Casimir bounds for Mn₆Cu₄ as a 10-site fragment of the face-centred cubic lattice

Sites 1, 3, 8, 10 are Cu²⁺ (s = 1/2); sites 2, 4, 5, 6, 7, 9 are Mn²⁺ (s = 5/2). H = Σ J Sᵢ·Sⱼ over 13 bonds (model values, cm⁻¹):
J = 30 on 1–3, 8–10
J = 10 on 2–3, 3–4, 7–8, 8–9
J = 3 on 2–4, 4–5, 4–6, 5–7, 6–7, 7–9
J = 1 on 5–6
Bound E₀, the lowest of its 746,496 energies, by splitting H into solvable pieces.

Bounds are rounded outwards (lower ones down, upper ones up). Gaps, the slack and its shares come from the printed numbers.

If H is a sum of pieces, E₀ is at least the sum of their lowest eigenvalues. S(A) sums the spins on the sites A, so S(A)² = Σ s(s+1) + 2Σ Sᵢ·Sⱼ. Two such spins of sizes a and b, coupled to c (written a ⊗ b → c), have S(A)·S(B) = [c(c+1) − a(a+1) − b(b+1)]/2. Images are under the 4 symmetries generated by (5 6) and (1 10)(2 9)(3 8)(4 7).

Minimizing each bond, E₀ ≥ −2×30×(1/2)×(1/2 + 1) − 4×10×(1/2)×(5/2 + 1) − 6×3×(5/2)×(5/2 + 1) − (5/2)×(5/2 + 1) = −281.25. That would need S₄·S(2,3,5,6) = −3×8.75 − 1.75 = −28, below its minimum −22.5.

A star is a site with some of its neighbours. A linear program shares the couplings among stars:
  10 S₃·S(1,2,4) ≥ −10×(1/2)×(11/2 + 1) = −32.5; likewise S₈·S(7,9,10)
  3 S₄·S(2,5,6) ≥ −3×(5/2)×(15/2 + 1) = −63.75; likewise S₇·S(5,6,9)
  20 S₁·S₃ ≥ −20×(1/2)×(1/2 + 1) = −15; likewise S₈·S₁₀
  S₅·S₆ ≥ −(5/2)×(5/2 + 1) = −8.75
Pairs in several pieces get their full J: 20 + 10 = 30 on 1–3 (and pairs equivalent by symmetry). So E₀ ≥ −2×32.5 − 2×63.75 − 2×15 − 8.75 = −231.25. No weights do better: ⟨Sᵢ·Sⱼ⟩ = −0.75 on 1–3, 8–10; −1.25 on 2–3, 3–4, 7–8, 8–9; −8.75 on 2–4, 5–6, 7–9; −6.25 on 4–5, 4–6, 5–7, 6–7 obeys all such inequalities at this energy. But it makes S(4,5,6)² = 26.25 + 2×(−2×6.25 − 8.75) = −16.25, below its minimum 0.75.

Adding triangles:
  7 S₃·S(1,2,4) ≥ −7×(1/2)×(11/2 + 1) = −22.75; likewise S₈·S(7,9,10)
  1.5 S(2,3,4)² ≥ 1.5×(1/2)×(3/2) = 1.125; likewise S(7,8,9)²
  2.5 S₄·S(5,6) ≥ −2.5×(5/2)×(5 + 1) = −37.5; likewise S₇·S(5,6)
  0.25 S(4,5,6)² ≥ 0.25×(1/2)×(3/2) = 0.1875; likewise S(5,6,7)²
  23 S₁·S₃ ≥ −23×(1/2)×(1/2 + 1) = −17.25; likewise S₈·S₁₀
Pairs in several pieces get their full J: 23 + 7 = 30 on 1–3; 7 + 3 = 10 on 2–3, 3–4; 2.5 + 0.5 = 3 on 4–5; 2×0.5 = 1 on 5–6 (and pairs equivalent by symmetry). Subtract the squares' s(s+1) terms, 3×0.75 + 7.5×8.75 = 67.875. So E₀ ≥ −2×22.75 + 2×1.125 − 2×37.5 + 2×0.1875 − 2×17.25 − 67.875 = −220.25. Bicliques such as S(4,7)·S(5,6) gain nothing.

S(A)², S(B)² and S(A)·S(B) commute, so mixed pieces are solvable too, bonded or not:
  0.9 S₄·S(2,3,5,6) + 0.15 S(2,3,5,6)² is least at 5/2 ⊗ 7 → 9/2: 0.9×(−20) + 0.15×56 = −9.6 [2 images]
  9.1 S₃·S(1,2,4) + 0.85 S(1,2,4)² is least at 1/2 ⊗ 5/2 → 2: 9.1×(−1.75) + 0.85×8.75 = −8.4875 [2 images]
  −1.7 S₁·S(2,4) + 0.2 S(2,4)² is least at 1/2 ⊗ 2 → 5/2: −1.7×1 + 0.2×6 = −0.5 [2 images]
  2.1 S₄·S(5,6) + 0.1 S(5,6)² is least at 5/2 ⊗ 5 → 5/2: 2.1×(−15) + 0.1×30 = −28.5 [2 images]
  −0.3 S₅·S(2,3) + 0.15 S(2,3)² is least at 5/2 ⊗ 2 → 9/2: −0.3×5 + 0.15×6 = −0.6 [4 images]
  20.9 S₁·S₃ ≥ −20.9×(1/2)×(1/2 + 1) = −15.675; likewise S₈·S₁₀
Pairs in several pieces get their full J: 1.7 − 1.7 = 0 on 1–2, 1–4; 20.9 + 9.1 = 30 on 1–3; 9.1 + 3×0.3 = 10 on 2–3; 1.7 + 0.9 + 0.4 = 3 on 2–4; 0.3 − 0.3 = 0 on 2–5, 3–5; 9.1 + 0.9 = 10 on 3–4; 2.1 + 0.9 = 3 on 4–5; 2×0.3 + 2×0.2 = 1 on 5–6 (and pairs equivalent by symmetry). Subtract the squares' s(s+1) terms, 6.1×8.75 + 2.6×0.75 = 55.325. So E₀ ≥ −2×9.6 − 2×8.4875 − 2×0.5 − 2×28.5 − 4×0.6 − 2×15.675 − 55.325 = −183.25.

Any state's mean energy bounds E₀ from above. A collinear state with 3, 4, 7, 8 down frustrates 3–4, 5–6, 7–8 and gives −6×18.75 − 2×12.5 − 2×7.5 + 6.25 + 2×12.5 = −121.25. In a coupled state Sᵢ acts as gᵢS(A) (projection theorem), with g = 1 at first. Joining A to B adds the energy K times the product S(A)·S(B), where K = Σ J gᵢgⱼ over the bonds between them:
  Align S(2,5,6) to 15/2: g = 1/3, inner bonds 1×6.25 = 6.25.
  S₈ with S₁₀, 1/2 ⊗ 1/2 → 0: product (0 − 0.75 − 0.75)/2 = −0.75, K = 30, energy −22.5.
  S₁ with S₃, 1/2 ⊗ 1/2 → 0: product (0 − 0.75 − 0.75)/2 = −0.75, K = 30, energy −22.5.
  S(2,5,6) with S₄, 15/2 ⊗ 5/2 → 5: product (30 − 63.75 − 8.75)/2 = −21.25, K = 3×3×(1/3) = 3, energy −63.75; g scales by (63.75 − 21.25)/30 = 17/12 and −5/12.
  S(2,4,5,6) with S₉, 5 ⊗ 5/2 → 15/2: product (63.75 − 30 − 8.75)/2 = 12.5, K = 0, energy 0; g scales by (30 + 12.5)/63.75 = 2/3 and 1/3.
  S(2,4,5,6,9) with S₇, 15/2 ⊗ 5/2 → 5: product (30 − 63.75 − 8.75)/2 = −21.25, K = 2×3×(17/54) + 3×(1/3) = 26/9, energy −1105/18.
So E₀ ≤ 6.25 − 2×22.5 − 63.75 − 1105/18 = −1475/9, with S = 5 carried by S(2,4,5,6,7,9).

method | certified E₀ | relative gap to −169.82
13 bonds | ≥ −281.25 | 66%
+ 40 stars | ≥ −231.25 | 36%
+ 4 triangles | ≥ −220.25 | 30%
+ 1 biclique | ≥ −220.25 | 30%
14 pieces as above | ≥ −183.25 | 7.9%
best mixed pieces found (0.5 s) | ≥ −182.48 | 7.5%
SDP, ⟨O†O⟩ ≥ 0 for O linear in the spins (21 moments, <0.1 s) | ≥ −218.76 | 29%
SDP, O quadratic (336 moments, 0.2 s) | ≥ −170.43 | 0.36%
collinear | ≤ −121.25 | 29%
coupled | ≤ −163.88 | 3.5%
matrix-product state (80 multiplets kept, S = 5, 1 s) | ≤ −169.82 | 0

Uncertified ⟨Sᵢ·Sⱼ⟩, averaged over images, in the matrix-product state (coupled state in brackets): −0.69 (−0.75) on 1–3, −0.35 (0.00) on 2–3, −6.61 (−7.08) on 2–4, −0.17 (0.00) on 3–4, −7.08 (−6.89) on 4–5, 6.25 (6.25) on 5–6. The last split's slack, −169.82 + 183.25 = 13.43, divides among its pieces by how far their means in that state (from unrounded correlations) exceed their minima:
piece | mean | minimum | share with images
9.1 S₃·S(1,2,4) + 0.85 S(1,2,4)² | −5.9 | −8.4875 | 39%
2.1 S₄·S(5,6) + 0.1 S(5,6)² | −26.73 | −28.5 | 26%
20.9 S₁·S₃ | −14.34 | −15.675 | 20%
−1.7 S₁·S(2,4) + 0.2 S(2,4)² | 0.09 | −0.5 | 9%
−0.3 S₅·S(2,3) + 0.15 S(2,3)² | −0.45 | −0.6 | 4%
0.9 S₄·S(2,3,5,6) + 0.15 S(2,3,5,6)² | −9.48 | −9.6 | 2%